Testing a local energy checked on a grid for a linear-plus-quadratic potential in five dimensions

(a) A particle in five dimensions has H = −∇² + V with V = r²/4 + r (ħ²/2m = 1). E₀ is its lowest energy with angular momentum ℓ = 1. Writing ψ = rYf(r), with Y a spherical harmonic, makes f a radial function in 7 dimensions, with ∇²f = f″ + 6f′/r and weight r⁶. Let C be the least value of Hξ/ξ at r = 1/2, 1 and 2, where ξ > 0 stands for f and has −ξ′/ξ = r. Prove or refute the claim E₀ ≥ C.
(b) As in (a), with V = r²/2 + r.
(c) As in (a), with V = 4r² + r and −ξ′/ξ = r + 2.

Bounds are rounded outwards (lower ones down, upper ones up). Gaps and percentages come from the rounded numbers as printed.

(a) The local energy is r²/4 + r + 7 − r² = −3r²/4 + r + 7, with the values
  r = 1/2: −3/16 + 1/2 + 7 = 117/16
  r = 1: −3/4 + 1 + 7 = 29/4
  r = 2: −3 + 2 + 7 = 6
so C = 6. But at r = 5 it is −75/4 + 5 + 7 = −27/4, which is lower, so Barta's inequality with ξ does not give C.

The state f = e^(−a²r²/2) has ⟨rⁿ⁺²⟩/⟨rⁿ⟩ = (n + 7)/(2a²) and ⟨r⟩ = 16/(5√π·a), and kinetic energy 7a²/2. So ⟨H⟩ = 7a²/2 + 7/(8a²) + 16/(5√π·a), which has a minimum near a = 0.825, and a = 4/5 gives E₀ ≤ 56/25 + 175/128 + 4/√π < 5.864. That is less than C, so the claim is false.

A valid lower bound. For real W(r), integrating ‖f′ + Wf‖² by parts gives H = A†A + U, with A = d/dr + W and U = V + div W − W², where div W = W′ + 6W/r (it is enough to treat f that vanish near r = 0). As A†A ≥ 0, E₀ ≥ inf U, and a number lies under U if the difference can be written with no negative term. With W = br + a, U = (1/4 − b²)r² + (1 − 2ab)r + 7b − a² + 6a/r, and inf U is largest near a = 0.416 and b = 0.500. For W = r/2 + 3/8,
  div W = 7/2 + 9/(4r) and W² = r²/4 + 3r/8 + 9/64
  U = 5r/8 + 215/64 + 9/(4r)
  r(U − 6965/1216) = 5r²/8 − 45r/19 + 9/4 = (5/8)(r − 36/19)² + 9/1444 ≥ 0
so E₀ ≥ 6965/1216 > 5.727.

So 5.727 ≤ E₀ ≤ 5.864, a gap of 2.3% of the height above the bottom of the well. Numerically (uncertified) E₀ ≈ 5.8541. On the same scale the lower bound misses it by 2.2%, and the upper by 0.17%. C = 6 lies above the numerical E₀ by 2.5% of that scale.

(b) The local energy is r²/2 + r + 7 − r² = −r²/2 + r + 7, with the values
  r = 1/2: −1/8 + 1/2 + 7 = 59/8
  r = 1: −1/2 + 1 + 7 = 15/2
  r = 2: −2 + 2 + 7 = 7
so C = 7. But at r = 6 it is −18 + 6 + 7 = −5, which is lower, so Barta's inequality with ξ does not give C.

The state f = e^(−a²r²/2) has ⟨rⁿ⁺²⟩/⟨rⁿ⟩ = (n + 7)/(2a²) and ⟨r⟩ = 16/(5√π·a), and kinetic energy 7a²/2. So ⟨H⟩ = 7a²/2 + 7/(4a²) + 16/(5√π·a), which has a minimum near a = 0.927, and a = 11/12 gives E₀ ≤ 847/288 + 252/121 + 192/(55√π) < 6.9932. That is less than C, so the claim is false.

A valid lower bound. With W = br + a, U = (1/2 − b²)r² + (1 − 2ab)r + 7b − a² + 6a/r, and inf U is largest near a = 0.315 and b = 0.707. For W = 7r/10 + 3/10,
  div W = 49/10 + 9/(5r) and W² = 49r²/100 + 21r/50 + 9/100
  U = r²/100 + 29r/50 + 481/100 + 9/(5r)
  r(U − 172/25) = r³/100 + 29r²/50 − 207r/100 + 9/5 = (r − 5/3)²(r/100 + 194/375) + (12/125)(r − 35/18)² ≥ 0
so E₀ ≥ 172/25 = 6.88.

So 6.8800 ≤ E₀ ≤ 6.9932, a gap of 1.6% of the height above the bottom of the well. Numerically (uncertified) E₀ ≈ 6.99044. On the same scale the lower bound misses it by 1.6%, and the upper by 0.039%. C = 7 lies above the numerical E₀ by 0.14% of that scale.

(c) The local energy is 4r² + r + (7 + 12/r) − (r² + 4r + 4) = 3r² − 3r + 3 + 12/r, with the values
  r = 1/2: 3/4 − 3/2 + 3 + 24 = 105/4
  r = 1: 3 − 3 + 3 + 12 = 15
  r = 2: 12 − 6 + 3 + 6 = 15
so C = 15. But at r = 3/2 it is 27/4 − 9/2 + 3 + 8 = 53/4, which is lower, so Barta's inequality with ξ does not give C.

With W = br + a, U = (4 − b²)r² + (1 − 2ab)r + 7b − a² + 6a/r, and inf U is largest near a = 0.122 and b = 2.00. For W = 2r + 1/8,
  div W = 14 + 3/(4r) and W² = 4r² + r/2 + 1/64
  U = r/2 + 895/64 + 3/(4r)
  r(U − 243/16) = r²/2 − 77r/64 + 3/4 = (1/2)(r − 77/64)² + 215/8192 ≥ 0
so E₀ ≥ 243/16 = 15.1875. That exceeds C, so the claim is true here.

Upper bound. The mean energy of any trial state is at least E₀. The state f = e^(−a²r²/2) has ⟨rⁿ⁺²⟩/⟨rⁿ⟩ = (n + 7)/(2a²) and ⟨r⟩ = 16/(5√π·a), and kinetic energy 7a²/2. So ⟨H⟩ = 7a²/2 + 14/a² + 16/(5√π·a), which has a minimum near a = 1.45, and a = 29/20 gives E₀ ≤ 5887/800 + 5600/841 + 64/(29√π) < 15.2626.

So 15.1875 ≤ E₀ ≤ 15.2626, a gap of 0.49% of the height above the bottom of the well. Numerically (uncertified) E₀ ≈ 15.26218. On the same scale the lower bound misses it by 0.49%, and the upper by 0.0028%. C = 15 lies below the numerical E₀ by 1.7% of that scale.